Hydrogen in a spherical cavity with a harmonic potential: local-energy bounds

In atomic units, H = −½∇² − 1/r + 8r² acts in the 3D continuum region r < 1, with ψ = 0 at r = 1. Bound E, the second level with ℓ = 1, from both sides. Levels are counted within that sector.

Bounds, including intermediate ones, are rounded outwards (lower ones down, upper ones up). Gaps and shortfalls come from the printed numbers.

The term 8r² is at least 0. Removing the wall at r = 1 lowers every level, to the Coulomb level n = 1 + 2 = 3, so E ≥ −1²/(2·3²) ≥ −0.05556. A share 0.065 of the kinetic energy holds −1/r above its level n = 2, −0.125/0.065. The other 0.935 sees the empty cavity, whose second level exceeds 29.83, so E ≥ 0.935·29.83 − 0.125/0.065 ≥ 25.96. The tangent 1/r ≤ (11/32)/r² + 8/11 turns the empty cavity's Bessel order 3/2 into 5/4. That function's second positive zero exceeds 7.372, so E ≥ 7.372²/2 − 8/11 ≥ 26.44.

Put r = x and write the radial function as r f(x). On 0 < x < 1,
  Hf = [−x f″ − 4f′ − (2 − 16x³)f]/(2x).
The boundary condition is f(1) = 0. Any such f with one simple node and a bounded local energy e = Hf/f is the second eigenfunction of H − e, with eigenvalue 0, so E lies between the extremes of e. The node is put at x = 5/9. For e to stay finite, f needs f′(0) = −½f(0) (the cusp), f″(1) = −4f′(1) and f″(5/9) = −(36/5)f′(5/9).

The simplest choice is f = 4150 − 2075x − 40936x² + 87230x³ − 65190x⁴ + 16821x⁵ = (1 − x)(5 − 9x)(830 + 1909x − 4336x² + 1869x³). Then e = (41351 − 33044x + 4771x² + 15272x³ − 34688x⁴ + 14952x⁵)/(830 + 1909x − 4336x² + 1869x³), which is least near x = 0.51 and greatest at x = 0, so 28.0 ≤ E ≤ 49.9.

Degree 9 allows:
  f = (1 − x)(5 − 9x)(130 + 299x − 171x² − 634x³ − 432x⁴ + 2072x⁵ − 1621x⁶ + 405x⁷) = 650 − 325x − 3871x² + 1915x³ + 5177x⁴ + 10702x⁵ − 41001x⁶ + 43367x⁷ − 20259x⁸ + 3645x⁹,
  f′ = −325 − 7742x + 5745x² + 20708x³ + 53510x⁴ − 246006x⁵ + 303569x⁶ − 162072x⁷ + 32805x⁸,
  f″ = −7742 + 11490x + 62124x² + 214040x³ − 1230030x⁴ + 1821414x⁵ − 1134504x⁶ + 262440x⁷,
  2x·Hf = 39360x − 26728x² − 138386x³ − 443634x⁴ + 2130714x⁵ − 2923048x⁶ + 1778890x⁷ − 181910x⁸ − 663306x⁹ + 693872x¹⁰ − 324144x¹¹ + 58320x¹²,
  e = (3936 + 8348x + 2451x² − 52527x³ + 61584x⁴ − 25321x⁵ − 3861x⁶ + 16576x⁷ − 12968x⁸ + 3240x⁹)/(130 + 299x − 171x² − 634x³ − 432x⁴ + 2072x⁵ − 1621x⁶ + 405x⁷).
Expand both polynomials in x^j(1 − x)^(9 − j):
j | numerator | denominator | ratio
0 | 3936 | 130 | 30.277
1 | 43772 | 1469 | 29.797
2 | 210931 | 6901 | 30.565
3 | 528998 | 17461 | 30.296
4 | 761317 | 25297 | 30.095
5 | 660775 | 21727 | 30.413
6 | 344052 | 11346 | 30.324
7 | 107913 | 3605 | 29.934
8 | 19440 | 636 | 30.566
9 | 1458 | 48 | 30.375
The denominators are positive, so f has no other zero and e is a weighted mean of the ratios. Rows 1 and 8, rounded outwards, prove 29.797 ≤ E ≤ 30.567. Subdivision sharpens that to 30.131 ≤ E ≤ 30.407, with e least near x = 0.07.

The next level in the sector is Δ ≈ 29.2 higher. Polynomials that share a numerical solution's node, near x = 0.5555, are fitted to flatten e about its energy. Checked exactly, they give:
degree | lower | upper | gap/Δ | seconds
7 | 29.5 | 31.1 | 0.055 | 0.01
9 | 30.243 | 30.294 | 0.0017 | 0.02
11 | 30.2676 | 30.2695 | 6.5e-5 | 0.02
13 | 30.26844 | 30.26856 | 4.1e-6 | 0.03
16 | 30.26849920 | 30.26850004 | 2.9e-8 | 0.06

At E ≈ 30.27 the eigenfunction's series begins 1 − 0.5x − 5.95x² + 2.34x³ + 13.3x⁴ − 4.41x⁵, and f/650 begins 1 − 0.5x − 5.96x² + 2.95x³ + 7.96x⁴ + 16.5x⁵. The printed f of degree 9 has ⟨r⟩ ≈ 0.5422, against 0.5420 for the eigenfunction (both uncertified). Its bounds are 0.0095 Δ apart, while its mean energy is only 3.6e-7 Δ above E (from unrounded values). With the node held at 5/9, the fit of degree 16 gives only 30.261 ≤ E ≤ 30.277, a gap of 5.5e-4 Δ. The comparison bounds fall short of the best upper bound by 1.0 Δ (free atom), 0.15 Δ (shared kinetic energy) and 0.13 Δ (inverse-square tangent).

Local-energy bounds on the same level with ∂ψ/∂r = −σψ at r = 1:
σ | lower | upper
0 | 18.535 | 18.536
1 | 19.771 | 19.772
10 | 25.964 | 25.965
∞ (ψ = 0) | 30.268 | 30.269